TM gap above band 8 of a centred rectangular photonic crystal of round rods, with plane group cm

Light in the plane of an infinite crystal obeys −∇²E = (2πν)² εE, for the field perpendicular to the plane, where ν is 1 over the vacuum wavelength. The cell is spanned by perpendicular vectors of lengths 1 and 0.8, with the extra translation (1/2, 1/2). With centres in fractional coordinates, ε = 4 in discs of radius 0.13 centred at (0.2, 0.3) and (0.3, 0.8); ε = 4 in a disc of radius 0.06 centred at (0, 0); and ε = 1 elsewhere. Bound max ν₈(k) and min ν₉(k) over the Brillouin zone.

Bounds, including that on |k|, are rounded outwards (lower ones down, upper ones up). So are the percentages that bound gap/midgap, which come from the printed bounds on ν.

Wave vectors are listed in the reciprocal basis, so exp(2πi G·r) is periodic for integers G = (h, j) with h + j even, and |G|² = h² + 1.5625j². The discs fill f = 4×π×0.13²/0.8 ≈ 0.2655 and 2×π×0.06²/0.8 ≈ 0.02827 of the cell. So ε has mean 1.881 and Fourier coefficients 3 × Σ f F S, where F = 2J₁(x)/x at x = 2π|G| × radius, and S is the mean of exp(−2πi G·r) over the centres. These are the first few, with each entry calculated from unrounded values:

G | G² | x | F | S | coefficient
(1, 1) | 2.5625 | 1.31, 0.60 | 0.801, 0.955 | −0.095 − 0.294i, 1 | 0.020 − 0.187i
(2, 0) | 4 | 1.63, 0.75 | 0.702, 0.931 | −0.809, 1 | −0.373
(0, 2) | 6.25 | 2.04, 0.94 | 0.562, 0.893 | −0.809 + 0.588i, 1 | −0.286 + 0.263i
(2, 2) | 10.25 | 2.62, 1.21 | 0.357, 0.829 | 0.655 − 0.476i, 1 | 0.256 − 0.135i
(3, 1) | 10.5625 | 2.65, 1.23 | 0.343, 0.824 | 0.25 + 0.769i, 1 | 0.138 + 0.210i
(1, 3) | 15.0625 | 3.17, 1.46 | 0.172, 0.755 | 0.25 + 0.182i, 1 | 0.098 + 0.025i
(4, 0) | 16 | 3.27, 1.51 | 0.143, 0.741 | 0.309, 1 | 0.098

Write [g] for a function's matrix in the kept plane waves. Ritz's method, with [ε], gives upper bounds. By Cauchy–Schwarz, multiplication by a positive g is at least the operator that is [1/g]⁻¹ on those waves and 0 on the rest. Apply that to g = c − ε, with a constant c > 4. The omitted waves then decouple and see ε = c. So replacing [ε] by c − [1/g]⁻¹ gives lower bounds, so long as each omitted wave has |k + G|² ≥ cν².

Symmetry and time reversal leave 1/4 of the zone, a quadrilateral with corners Γ = (0, 0), (1, 0), (1, 9/50) and (0, 41/50). There |k| ≤ 1.025, so c = (least omitted |G| − 1.025)²/2.17², rounded down, serves up to ν = 2.17. Where a coarse search puts the edges:

waves | next G² | c | ν₈ at (3/4, 0) | ν₉ at (3/4, 0) | time
17 | 15.0625 | 1.73 | ≤ 1.867, no lower bound | ≤ 1.978, no lower bound | 5 ms
41 | 36 | 5.25 | [1.718, 1.803] | [1.841, 1.922] | 13 ms
131 | 104 | 17.8 | [1.7844, 1.7896] | [1.9044, 1.9103] | 94 ms
349 | 281 | 52.5 | [1.78787, 1.78879] | [1.9082, 1.9093] | 1.1 s

With 349 waves, the symmetry points and corners have:

k | vacuum ν² | ν₈ | ν₉
Γ | 0, 41/16 (×4), 4 (×2), 25/4 (×2) | [1.651, 1.653] | [1.958, 1.961]
(1/2, 1/2) | 0.64 (×2), 2.64 (×2), 3.77 (×2), 5.77 (×2), 6.64 (×2) | [1.765, 1.767] | [1.952, 1.955]
(1, 0) | 1 (×2), 25/16 (×2), 89/16 (×4), 29/4 (×4) | [1.784, 1.786] | [1.927, 1.930]
(1, 9/50) | 1.05 (×3), 2.18, 5.05 (×2), 6.18 (×4) | [1.785, 1.787] | [1.937, 1.940]

The quadratic form is convex in k. So on a triangle, the top Ritz value in the centre's eight lowest states is greatest at a corner, and bounds ν₈ from above. Five triangles give ν₈ ≤ 1.8760:

corners | its ν there
Γ, (1/2, 9/100), (1/2, 1/2) | 1.7091, 1.7579, 1.8420
Γ, (1/2, 1/2), (0, 41/100) | 1.7307, 1.8482, 1.6580
Γ, (1, 0), (1, 9/50) | 1.8561, 1.8720, 1.8760
(0, 41/100), (1/2, 1/2), (0, 41/50) | 1.6825, 1.8222, 1.8528
(1/2, 9/100), (1, 9/50), (1/2, 1/2) | 1.7979, 1.8552, 1.8030

For ν₉, take the lower-bound form, replace it by its tangent in k at the centre, and add a large penalty, of rank eight, on its own eight lowest states there. The least eigenvalue is then at most ν₉², and concave in k, so it's least at a corner. Five triangles give ν₉ ≥ 1.8107:

corners | its ν there
Γ, (1/2, 0), (1/2, 9/100) | 1.9289, 1.9228, 1.9281
Γ, (1/2, 1/2), (0, 41/50) | 1.8241, 1.8841, 1.8511
Γ, (1, 9/50), (1/2, 1/2) | 1.8497, 1.8107, 1.8890
(1/2, 0), (1, 0), (1/2, 9/100) | 1.9063, 1.8813, 1.9150
(1/2, 9/100), (1, 0), (1, 9/50) | 1.8451, 1.9086, 1.9161

Now bisect the worst cell repeatedly, each half keeping its parent's bound if that is better.

triangles | max ν₈ ≤ | min ν₉ ≥ | gap/midgap ≥ | time
2 + 2 | 2.0059 | 1.7161 | not proved | 0.6 s
5 + 5 | 1.8760 | 1.8107 | not proved | 2.2 s
20 + 20 | 1.8091 | 1.9002 | 4.9% | 9.8 s
80 + 80 | 1.7897 | 1.9045 | 6.2% | 40 s
240 + 80 | 1.7888 | 1.9045 | 6.2% | 56 s

So 1.7888 < ν < 1.9045 has no TM mode. Conversely ν₈ ≥ 1.78787 at (3/4, 0) and ν₉ ≤ 1.9057 at (11/16, 0), which encloses both edges and limits the ratio to 6.4%. Before rounding, the cutoff's uncertainty in those two levels makes up nearly all of the enclosures' combined width. Those two Ritz states hold 52% and 54% of their electric energy where ε = 4.

TE modes fill this gap: band 7 runs from below 1.619 at Γ to above 1.91 at (1, 0).

With 143 waves and other sizes:

radius | max ν₈ | min ν₉
0.115, 0.045 | [1.858, 1.872] | [1.965, 1.971]
0.125, 0.055 | [1.805, 1.817] | [1.925, 1.932]
0.135, 0.065 | [1.756, 1.768] | [1.868, 1.880]
0.145, 0.075 | [1.705, 1.718] | [1.794, 1.819]

Raising ε anywhere lowers every frequency, so 1.817 < ν < 1.868 stays free of TM modes even if each radius errs independently by up to 0.005.